Temple–Kato bounds from the top down for a sech-type well in three-dimensional hyperbolic space

A particle in three-dimensional hyperbolic space of curvature −1 has H = −∇² + V with V = −36 sech²r + 16 sech⁴r (ħ²/2m = 1), where r is the distance from a fixed point. E₀ < E₁ < … are its levels among radial states. Starting from a crude lower bound on E₂, enclose E₁ and then E₀.

Bounds are rounded outwards (lower ones down, upper ones up), and energy variances are rounded up. Gaps and percentages come from the rounded numbers as printed.

Here ∇²ψ = ψ″ + 2ψ′ coth r, with weight sinh²r. Put y = sech²r ∈ (0, 1], so that y′ = −2y tanh r, tanh²r = 1 − y and V = 16y² − 36y.

Let E₂ mean the edge of the continuum if there is no third level. The Pöschl–Teller potential V₀ = −143y/4 has levels eₙ = 1 − (9/2 − 2n)² for n < 9/4, and a continuum from 1. Since
  V − V₀ + 1/8 = 1/8 − y/4 + 16y² = (1/8)(y − 1)² + 127y²/8 ≥ 0
min–max gives E₂ ≥ 3/4 − 1/8 = 5/8.

Write η for a state's mean energy and σ² for its variance. For χ = (1/y − 7/4)φ with φ = sech⁴r, (H + 2)χ = (2/y − 39/2 + 44y − 28y²)φ. Averaging over the normalized φ², ⟨yⁿ⁺¹⟩/⟨yⁿ⟩ = 2(n + 3)/(2n + 9), so ⟨1/y²⟩ = 35/8, ⟨1/y⟩ = 7/4, ⟨y⟩ = 2/3, ⟨y²⟩ = 16/33, ⟨y³⟩ = 160/429 and ⟨y⁴⟩ = 128/429. Then
  ‖χ‖² = ⟨1/y² − 7/(2y) + 49/16⟩ = 35/8 − 49/8 + 49/16 = 21/16
  (χ, (H + 2)χ) = ⟨2/y² − 23/y + 625/8 − 105y + 49y²⟩ = 35/4 − 161/4 + 625/8 − 70 + 784/33 = 101/264
  ‖(H + 2)χ‖² = ⟨4/y² − 78/y + 2225/4 − 1828y + 3028y² − 2464y³ + 784y⁴⟩ = 35/2 − 273/2 + 2225/4 − 3656/3 + 48448/33 − 35840/39 + 100352/429 = 2833/1716
so η₁ = −2 + (101/264)/(21/16) = −1184/693 and σ₁² = (2833/1716)/(21/16) − (202/693)² < 1.18. As (H − E₁)(H − 5/8) ≥ 0, E₁ ≥ −1184/693 − 1.18/(5/8 + 1184/693) > −2.215.

Now E₁ ≥ −5/2 serves in Temple's inequality for the lowest level. For ψ = φ = (sech r)^(7/2), (H + 21/4)ψ = (16y² − 81y/4)φ. Averaging over the normalized φ², ⟨yⁿ⁺¹⟩/⟨yⁿ⟩ = (2n + 5)/(2(n + 4)), so ⟨y⟩ = 5/8, ⟨y²⟩ = 7/16, ⟨y³⟩ = 21/64 and ⟨y⁴⟩ = 33/128. Then
  (ψ, (H + 21/4)ψ) = ⟨−81y/4 + 16y²⟩ = −405/32 + 7 = −181/32
  ‖(H + 21/4)ψ‖² = ⟨6561y²/16 − 648y³ + 256y⁴⟩ = 45927/256 − 1701/8 + 66 = 8391/256
so η = −21/4 − 181/32 = −349/32 and σ² = 8391/256 − (181/32)² = 803/1024. Thus E₀ ≥ −349/32 − (803/1024)/(−5/2 + 349/32) = −23671/2152 > −11.000.

Since E₀ ≤ −349/32, also (H + 349/32)(H − E₁) ≥ 0, and χ gives Kato's E₁ ≤ −1184/693 + 1.18/(−1184/693 + 349/32) < −1.580.

So −11.000 ≤ E₀ ≤ −10.906, a gap of 1.0% of the zero-point energy (9.03). Numerically (uncertified) E₀ ≈ −10.9656. On the same scale the lower bound misses it by 0.38%, and the upper by 0.66%. The interval −2.215 ≤ E₁ ≤ −1.580, around the numerical −1.9665, is 7.1% of the numerical spacing.